Two-orbital bosons with pair exchange on the chain at filling 2

Each site of the infinite chain holds any number of bosons a and b, with n = n_a + n_b. A site has 2 neighbours.
H = −Σ_⟨ij⟩ K_ij + Σ u_i, with K_ij = a_i†a_j + b_i†b_j + h.c. and u = 12n(n − 1) − 2(a†² + b†²)(a² + b²).
Bound e, the lowest energy per site at mean density ⟨n⟩ = 2.

Bounds and percentage ranges are rounded outwards (lower ends down, upper ends up). Gaps and other percentages come from the printed numbers.

Anderson's bound writes H as a sum of overlapping cluster Hamiltonians h, each at least its lowest level. A chemical potential handles the density: replacing u by v = u − 18n shifts e by −36. Each h conserves N = Σ n, so small N can be diagonalized (levels at or near the minimum are rounded down, to certified floors). For the tail of large N, h is bounded by a sum of one-site floors, since ±K_ij ≤ n_i + n_j, and (a†² + b†²)(a² + b²) ≤ n² gives u ≥ −12n + 10n².
A bond has h = −K₁₂ + ½(v₁ + v₂). For N = 0…4 the lowest levels are 0, −10, −18.4721, −20.4951, −20.66111. For whole n the floor is 5n² − 16n ≥ 9n − 30 on each end, so h ≥ 9N − 60, which is at least −15 from N = 5 on. So e ≥ 36 − 20.66111 ≥ 15.3388.

For the star of bonds around a site, let h be 0.88u − 24.19n at the centre, plus the mean of 0.12u − 2.74n − K over its 2 neighbours. For N = 0…9 the lowest levels are 0, −24.2119, −34.4133, −35.909, −37.2886, −37.8309, −38.23754, −37.4196, −36.3881, −34.6023. For whole n the floor is 8.8n² − 35.75n ≥ 2n − 40.3 on the centre and 0.6n² − 2.59n ≥ 2n − 8.76 on each of 2 tips, so h ≥ 2N − 57.82, which is at least −37.82 from N = 10 on. The stars add up to H with u replaced by u − 26.93n, so e ≥ 53.86 − 38.23754 ≥ 15.6224.

Trial states bound e from above. The best Gutzwiller product of one-site states that was found has n = 2. On-site energy 16 and hopping 0 give, allowing 0.0001 for rounding errors, e ≤ 16.0001. Products of clusters of 2 sites, holding 1/2 of the bonds, give 15.8336. A pair gas starts from n = 2 everywhere, each site in its lowest state, with energy 16. Exciting a bond to the normalized first-order correction to its two sites costs Δ = 24, with matrix element τ = 2√2. Let ψ be the square root of a distribution that excites disjoint bonds with weight y² each, y = 0.11. As ψ ≥ 0 and no off-diagonal element of H is positive, other hops can be dropped, and a bond that is excited with probability w adds at most w(Δ − 2τ/y). The monomer–dimer recursion gives w ≥ 0.011677. With 1 bond per site that adds at most −0.3202, so e ≤ 15.6798. Matrix-product states of bond dimension 2, 4 and 8 give 15.9127, 15.7474 and 15.6659.

In the table, a cluster's bonds first have equal weights within a class, each with its share of its ends. Then each u, n and bond gets its own weight. The chemical potential is optimized for every entry. Sectors up to the listed N are certified one by one, on symmetric states, which hold the lowest level by Perron–Frobenius. Gaps from the reweighted bounds to 15.6659 are relative to T = 0.672, the size of the hopping energy in the matrix-product state.
clusters | sites | N ≤ | states in the largest sector | e ≥ (equal) | e ≥ (reweighted) | gap | seconds
bonds | 2 | 18 | 670 | 15.3388 | 15.3388 | 49% | 0.2
stars | 3 | 9 | 1036 | 15.5508 | 15.6225 | 6.5% | 0.2
4 consecutive sites | 4 | 18 | 240460 | 15.5900 | 15.6579 | 1.2% | 290

Once averaged over the lattice's symmetries, a state has the same ⟨n⟩, ⟨u⟩ and ⟨K⟩ throughout each class, and reweighting exploits that. The optimum of the equally weighted 4 consecutive sites has these uncertified averages:
part | averages | its best share of the class's u or K
α: 2 sites of degree 1 | ⟨n⟩ = 2.00, ⟨u⟩ = 16.33 | 0.02
β: 2 sites of degree 2 | ⟨n⟩ = 2.00, ⟨u⟩ = 16.45 | 0.98
2 bonds α–β | ⟨K⟩ = 0.89 | 0.50
1 bond β–β | ⟨K⟩ = 0.68 | 0.50
After reweighting, ⟨u⟩ = 16.32 to 16.36 on sites and ⟨K⟩ = 0.70 on bonds. Leaving the weights of n, of u or of the bonds unoptimized gives 15.6070, 15.5969 or 15.6232. With all weights free, also making equivalent sites agree on every P(n) up to n = 5 adds nothing visible. Thus 15.6579 ≤ e ≤ 15.6659, and the Gutzwiller bound is too high by 49% to 51% of T.

With the hopping scaled by s, using reweighted stars (the Gutzwiller bound stays at 16.0001):
s | e ≥
1/4 | 15.9785
1/2 | 15.9112
3/4 | 15.7940
5/4 | 15.3926
3/2 | 15.1010
2 | 14.3266
As e is concave in s, the true hopping energy at s = 1 is at least (15.3926 − 15.6659)/0.25 = −1.0932 and at most (15.6659 − 15.794)/0.25 = −0.5124.